Weighted Anderson clusters for the spin-1 Heisenberg ladder with columnar dimerization

Each cell n ∈ ℤ has spins aₙ, bₙ, cₙ and dₙ of length 1 (ħ = 1), and

H = Σₙ [aₙ·cₙ + bₙ·dₙ + 0.5 (cₙ·aₙ₊₁ + dₙ·bₙ₊₁) + 0.25 (aₙ·bₙ + cₙ·dₙ)].

Bound the ground-state energy per cell, e, by sharing each coupling among its copies in a finite cluster, equally and then optimally.

Gaps and percentage ranges come from the printed, rounded bounds, and the ranges are rounded outwards (lower ends down, upper ends up).

If the translates of K add up to H, then e is at least K's lowest level. All bounds are verified and rounded outwards. On the consecutive sites a₁, b₁, c₁, d₁, a₂, b₂ (written a₁…b₂), equal shares give

K = a₁·c₁ + b₁·d₁ + (1/2) (c₁·a₂ + d₁·b₂) + (1/8) (a₁·b₁ + a₂·b₂) + (1/4) c₁·d₁.

The lowest sectors of K begin at −5.079 for total spin 0 (15 multiplets), −4.917 for 1 (36), −4.575 for 2 (40) and −3.378 for 3 (29). So e ≥ −5.079.

The lowest multiplet has ⟨a₁·b₁⟩ = −0.94 and ⟨a₂·b₂⟩ = −1.56. To first order, moving part of a positive coupling to a copy with a higher mean raises the level. Optimizing and rounding gives

K = a₁·c₁ + b₁·d₁ + 0.5 c₁·a₂ + 0.5 d₁·b₂ + 0.35 a₁·b₁ − 0.1 a₂·b₂ + 0.25 c₁·d₁.

The lowest sectors of K begin at −4.9801 for total spin 0, −4.974 for 1, −4.785 for 2 and −3.604 for 3. So e ≥ −4.981. This cluster's −4.979 in the table below uses the shares before rounding.

Matrix-product states of bond dimension χ give e ≤ −3.993 (χ = 2), −4.493 (χ = 4), −4.603 (χ = 8), −4.638 (χ = 16), −4.647 (χ = 32) and −4.650 (χ = 48). For 7 of the 12 clusters tried, picked by their results, the table has the lower bound with equal shares, that level's total spin, and the bound with optimized shares. A gap is the distance to −4.650 as a fraction of |e| ≈ 4.650.

cluster | spins | states | equal shares | total spin | gap | optimized | gap | time
a₁…b₂ | 6 | 729 | −5.079 | 0 | 9.2% | −4.979 | 7.1% | 0.03 s
b₁…c₂ | 6 | 729 | −4.961 | 2 | 6.7% | −4.961 | 6.7% | 0.02 s
c₁…d₂ | 6 | 729 | −5.079 | 0 | 9.2% | −4.979 | 7.1% | 0.03 s
d₁…a₃ | 6 | 729 | −4.913 | 2 | 5.7% | −4.913 | 5.7% | 0.02 s
c₁…a₃ | 7 | 2187 | −4.970 | 1 | 6.9% | −4.883 | 5.0% | 0.07 s
a₁…d₂ | 8 | 6561 | −4.904 | 0 | 5.5% | −4.859 | 4.5% | 0.2 s
a₁…a₃ | 9 | 19683 | −4.836 | 1 | 4.0% | −4.792 | 3.1% | 0.9 s

So −4.792 ≤ e ≤ −4.650. The lower bound comes from the row a₁…a₃, whose shares are listed below. On c₁…a₃ optimizing gains 0.087. With the rest kept equal, reweighting cₙ·aₙ₊₁ alone recovers 0.5% of the unrounded gain; cₙ·dₙ alone, 91% (separate gains need not add up).

On a₁…a₃, the rounded shares below, listed from left to right, prove e ≥ −4.792. At the optimum, some state of the lowest level gives all copies of a term one mean. The means are uncertified.

term | copies' means at equal shares | new shares | common mean at the optimum | trial state
aₙ·cₙ | −1.73, −1.57 | 0.31, 0.69 | −1.649 | −1.633
bₙ·dₙ | −1.63, −1.62 | 0.4, 0.6 | −1.648 | −1.633
cₙ·aₙ₊₁ | −0.96, −1.26 | 0.34, 0.16 | −1.040 | −0.957
dₙ·bₙ₊₁ | −1.19 | 0.5 | −1.151 | −0.957
aₙ·bₙ | −0.93, −0.78 | −0.02, 0.27 | −0.801 | −0.857
cₙ·dₙ | −0.73, −0.83 | 0.18, 0.07 | −0.797 | −0.857

The classical energy is −3.5, so fluctuations deepen it by 32.8 to 37.0%. Linear spin-wave theory gives −4.5095, above [−4.792, −4.650].

With coupling J on aₙ·bₙ and cₙ·dₙ, the cluster a₁…b₂ has these rounded best shares. The upper bounds use χ ≤ 16.

J | equal-share bound | shares of aₙ·bₙ | e ≥ | e ≤
0.125 | −4.848 | 0.2, −0.075 | −4.767 | −4.450
0.375 | −5.336 | 0.5, −0.125 | −5.233 | −4.874
0.5 | −5.616 | 0.6, −0.1 | −5.515 | −5.145
0.75 | −6.235 | 0.9, −0.15 | −6.138 | −5.760